Density-matrix bounds for silylethylene (H₃SiCHCH₂) as it twists about C1–C2, (6e, 6o)

The model geometry is Cs, with these bond lengths in Å: C1–C2 1.32; Si–C2 1.88; C1–H1 1.08; C1–H2 1.08; C2–H3 1.08; Si–H4 1.46; Si–H5, Si–H6 1.47. Angles: C1–C2–Si 125°, H3–C2–Si 117°, H4–Si–C2 110°, H5–Si–C2 109°, H1–C1–C2 123°, H2–C1–C2 122°. Dihedrals: H5–Si–C2–C1 121°, C1–C2–Si–H4 0°, H1–C1–C2–Si 180°, H2–C1–C2–Si 0°, H3–C2–Si–H4 180°. From there the two halves turn rigidly about C1–C2, until the dihedral H1–C1–C2–Si is θ = 180°, 160°, 140°, 125°, 110°, 100° and 90°. At each point H is the Coulomb Hamiltonian of 6 electrons in the 6 natural orbitals of a singlet CASSCF/6-31G solution, with 13 inner orbitals kept full. This finite model is defined by its integrals in double precision, and its lower bounds say nothing about the continuum.

Orbitals at 180° (main atomic weights):
1: σ(C1–C2); C1 2p 36%, C2 2p 26%, C2 2s 22%
2: σ(Si–C2); C2 2p 49%, Si 3p 29%
3: π(C1–C2); C2 2p 50%, C1 2p 49%
4: π*(C1–C2); C1 2p 51%, C2 2p 49%
5: σ*(Si–C2); Si 3p 35%, C2 2s 22%, C2 2p 17%
6: σ*(C1–C2); C2 2p 34%, C1 2p 24%, C1 2s 24%

E(θ) is H's lowest singlet eigenvalue, in millihartree (mEh) from −368.032 hartree. The correlation energy will mean its depth below the restricted Hartree–Fock solution of H that is reached from Φ, the closed-shell determinant of these orbitals with most weight in that state. How do the lower bounds hold up along this path, and do MP2 or coupled cluster fall below them?

Energy bounds are rounded outwards (lower ones down, upper ones up), and MP2, CCSD and CCSD(T) energies towards E. The bounds' gaps, and the percentages that follow, come from the printed numbers.

⟨H⟩ is linear in the one- and two-electron density matrices (the moments), so its minimum under conditions that every state obeys is a lower bound, here certified in interval arithmetic. The minimizing moments are called the optimum. With annihilators a, occupations n = a†a and their total N, ⟨B†B⟩ ≥ 0 for any linear combination B of monomials aa (D), a†a† (Q) or a†a (G). For aaa (T1) or a†aa (T2), the three-electron terms cancel in ⟨B†B + BB†⟩ ≥ 0. The moments are spin-invariant, and obey the sum rules ⟨X(N − 6)⟩ = ⟨XS_z⟩ = 0 for X = 1 or a†a.

Full CI gives the trial state Ψ, which is numerically exact, so the gaps below are the lower bounds' own slack.
θ | natural occupations | weight of Φ | correlation energy | E ≤
180° | 1.98 1.98 1.93 0.07 0.02 0.02 | 0.95 | 75.1 | −75.380
160° | 1.98 1.98 1.92 0.08 0.02 0.02 | 0.94 | 75.7 | −67.179
140° | 1.98 1.98 1.91 0.09 0.02 0.02 | 0.94 | 77.6 | −42.957
125° | 1.98 1.98 1.89 0.11 0.02 0.02 | 0.92 | 80.5 | −15.070
110° | 1.98 1.98 1.81 0.19 0.02 0.02 | 0.89 | 86.3 | 19.323
100° | 1.99 1.98 1.61 0.39 0.02 0.01 | 0.79 | 96.4 | 42.407
90° | 1.99 1.98 1.00 1.00 0.02 0.01 | 0.47 | 131 | 54.051

Lower bounds, with each gap as a share of the correlation energy:
θ | DQ | DQG | DQG+T1 | DQG+T1+T2
180° | −313 (316%) | −80.10 (6.3%) | −76.562 (1.6%) | −75.547 (0.22%)
160° | −304 (313%) | −71.97 (6.3%) | −68.368 (1.6%) | −67.346 (0.22%)
140° | −276 (300%) | −47.99 (6.5%) | −44.159 (1.5%) | −43.120 (0.21%)
125° | −242 (282%) | −20.45 (6.7%) | −16.274 (1.5%) | −15.227 (0.20%)
110° | −194 (247%) | 13.30 (7.0%) | 18.161 (1.3%) | 19.186 (0.16%)
100° | −153.7 (203%) | 35.65 (7.0%) | 41.314 (1.1%) | 42.297 (0.11%)
90° | −128.7 (140%) | 46.71 (5.6%) | 53.131 (0.70%) | 53.996 (0.042%)
mean seconds | 0.04 | 0.09 | 0.2 | 1.1

Next is the DQG optimum, uncertified. An eigenvalue is the least value of a condition's mean square over B with coefficients of norm 1 (– if above −10⁻⁵).
θ | DQG gap | largest difference from Ψ's occupations | T1 eigenvalue | T2 eigenvalue | gap closed by T1
180° | 4.72 | 0.0075 | −0.0040 | −0.0057 | 75%
160° | 4.791 | 0.0078 | −0.0040 | −0.0058 | 75%
140° | 5.033 | 0.0091 | −0.0040 | −0.0061 | 76%
125° | 5.38 | 0.011 | −0.0040 | −0.0062 | 78%
110° | 6.023 | 0.014 | −0.0042 | −0.0069 | 81%
100° | 6.757 | 0.015 | −0.0052 | −0.0081 | 84%
90° | 7.341 | 0.0034 | −0.0070 | −0.011 | 87%

At 180°, Ψ has the leading weights |222000⟩ 0.946, |220200⟩ 0.029, |121101⟩ 0.0063 (digits are occupations of that point's natural orbitals, in order). The DQG optimum violates T1, for example on orbitals 1 [σ(C1–C2)], 2 [σ(Si–C2)], 5 [σ*(Si–C2)] and 6 [σ*(C1–C2)]. Take B₁ = a₆↑a₁↓a₁↑ and B₂ = a₅↓a₂↑a₁↑ (braces are anticommutators).
rounded mean of | Ψ | DQG
{B₁†, B₁} = n₁↑n₁↓n₆↑ + (1−n₁↑)(1−n₁↓)(1−n₆↑) = 1 − n₁↑ − n₁↓ − n₆↑ + n₁↑n₁↓ + n₁↑n₆↑ + n₁↓n₆↑ | 0.0026 | 0.0026
{B₂†, B₂} = n₁↑n₂↑n₅↓ + (1−n₁↑)(1−n₂↑)(1−n₅↓) | 0.0017 | 0.0006
{B₁†, B₂} = [n₁↑ + (1−n₁↑)]a†₁↓a†₆↑a₅↓a₂↑ = a†₁↓a†₆↑a₅↓a₂↑ | −0.0011 | −0.0025
In the last column the cross term's size exceeds the Cauchy–Schwarz limit √(0.0026×0.0006) = 0.0012. For B = B₁ + B₂, ⟨B†B + BB†⟩ = 0.0026 + 0.0006 − 2×0.0025 = −0.0018, against 0.0021 in Ψ. Alone, this 2×2 block gives E ≥ −79.99, closing 2.3% of the gap.

That optimum also violates T2, for example on orbitals 1 [σ(C1–C2)], 2 [σ(Si–C2)], 4 [π*(C1–C2)], 5 [σ*(Si–C2)] and 6 [σ*(C1–C2)]. Take B₁ = a†₄↓a₆↑a₁↑ and B₂ = a†₄↓a₅↑a₂↑.
rounded mean of | Ψ | DQG
{B₁†, B₁} = n₁↑(1−n₄↓)n₆↑ + (1−n₁↑)n₄↓(1−n₆↑) = n₄↓ − n₁↑n₄↓ + n₁↑n₆↑ − n₄↓n₆↑ | 0.0023 | 0.0027
{B₂†, B₂} = n₂↑(1−n₄↓)n₅↑ + (1−n₂↑)n₄↓(1−n₅↑) | 0.0021 | 0.0000
{B₁†, B₂} = [(1−n₄↓) + n₄↓]a†₁↑a†₆↑a₅↑a₂↑ = a†₁↑a†₆↑a₅↑a₂↑ | −0.0016 | −0.0017
In the last column B₂ has a mean square of about zero, which by Cauchy–Schwarz leaves no room for such a cross term. For B = B₁ + 2B₂, ⟨B†B + BB†⟩ = 0.0027 + 4×0.0000 − 4×0.0017 = −0.0041, against 0.0043 in Ψ. Alone, this 2×2 block gives E ≥ −80.05, closing 1.1% of the gap.

At 90°, where the DQG gap is largest in mEh, Ψ has the leading weights |222000⟩ 0.467, |220200⟩ 0.467, |221100⟩ 0.041. The DQG optimum violates T2, for example on orbitals 2 [σ(Si–C2)], 3, 4 [nonbonding] and 5 [σ*(Si–C2)]. Take B₁ = a†₃↓a₄↑a₂↑ and B₂ = a†₂↓a₅↑a₂↑.
rounded mean of | Ψ | DQG
{B₁†, B₁} = n₂↑(1−n₃↓)n₄↑ + (1−n₂↑)n₃↓(1−n₄↑) = n₃↓ − n₂↑n₃↓ + n₂↑n₄↑ − n₃↓n₄↑ | 0.4749 | 0.4776
{B₂†, B₂} = n₂↑(1−n₂↓)n₅↑ + (1−n₂↑)n₂↓(1−n₅↑) | 0.0045 | 0.0007
{B₁†, B₂} = −[n₂↑ + (1−n₂↑)]a†₂↓a†₄↑a₅↑a₃↓ = −a†₂↓a†₄↑a₅↑a₃↓ | −0.0328 | −0.0375
In the last column the cross term's size exceeds the Cauchy–Schwarz limit √(0.4776×0.0007) = 0.0183. For B = B₁ + 9B₂, ⟨B†B + BB†⟩ = 0.4776 + 81×0.0007 − 18×0.0375 = −0.1407, against 0.2490 in Ψ. Alone, this 2×2 block gives E ≥ 46.98, closing 3.7% of the gap.

That optimum also violates T1, for example on orbitals 2 [σ(Si–C2)], 3, 4 [nonbonding] and 5 [σ*(Si–C2)]. Take B₁ = a₄↓a₄↑a₂↑ and B₂ = a₅↓a₄↑a₃↑.
rounded mean of | Ψ | DQG
{B₁†, B₁} = n₂↑n₄↑n₄↓ + (1−n₂↑)(1−n₄↑)(1−n₄↓) = 1 − n₂↑ − n₄↑ − n₄↓ + n₂↑n₄↑ + n₂↑n₄↓ + n₄↑n₄↓ | 0.4738 | 0.4775
{B₂†, B₂} = n₃↑n₄↑n₅↓ + (1−n₃↑)(1−n₄↑)(1−n₅↓) | 0.0054 | 0.0011
{B₁†, B₂} = [n₄↑ + (1−n₄↑)]a†₂↑a†₄↓a₅↓a₃↑ = a†₂↑a†₄↓a₅↓a₃↑ | 0.0328 | 0.0375
In the last column the cross term's size exceeds the Cauchy–Schwarz limit √(0.4775×0.0011) = 0.0229. For B = B₁ − 9B₂, ⟨B†B + BB†⟩ = 0.4775 + 81×0.0011 − 18×0.0375 = −0.1084, against 0.3208 in Ψ. Alone, this 2×2 block gives E ≥ 46.82, closing 1.5% of the gap.

MP2, CCSD (iterated from the CISD amplitudes) and CCSD(T) are floating-point values for the same H, on the restricted Hartree–Fock solution that Φ relaxes to. A value below a lower bound is marked with the first rung that shows it. A ? means that the printed bounds do not decide. Unmarked values lie above E.
θ | HOMO–LUMO gap (hartree) | MP2 | CCSD | CCSD(T)
180° | 0.65 | −60.0 | −74.99 | −75.10
160° | 0.64 | −51.4 | −66.78 | −66.89
140° | 0.60 | −25.6 | −42.54 | −42.65
125° | 0.54 | 5.0 | −14.63 | −14.74
110° | 0.46 | 46.1 | 19.80 | 19.68
100° | 0.38 | 82.2 | 42.91 | 42.64
90° | 0.30 | 130.9 | 53.997 ? | 49.7 < DQG+T1
CCSD(T) is below this H's exact energy at 90°, by at least 53.996 − 49.7 = 4.296 mEh (3.3% of the correlation energy).

One point's lower bound and another's upper bound enclose E(90°) − E(180°), which the trial energies put at 129.431.
conditions | at least | at most | width over that
DQG | 46.71 − (−75.380) = 122.09 | 54.051 − (−80.10) = 134.151 | 9.3%
DQG+T1 | 53.131 − (−75.380) = 128.511 | 54.051 − (−76.562) = 130.613 | 1.6%
DQG+T1+T2 | 53.996 − (−75.380) = 129.376 | 54.051 − (−75.547) = 129.598 | 0.17%
DQG proves that 180° is the lowest of these points in this orbital space, whereas DQ cannot rule out 160°, 140°, 125°, 110°, 100° or 90°.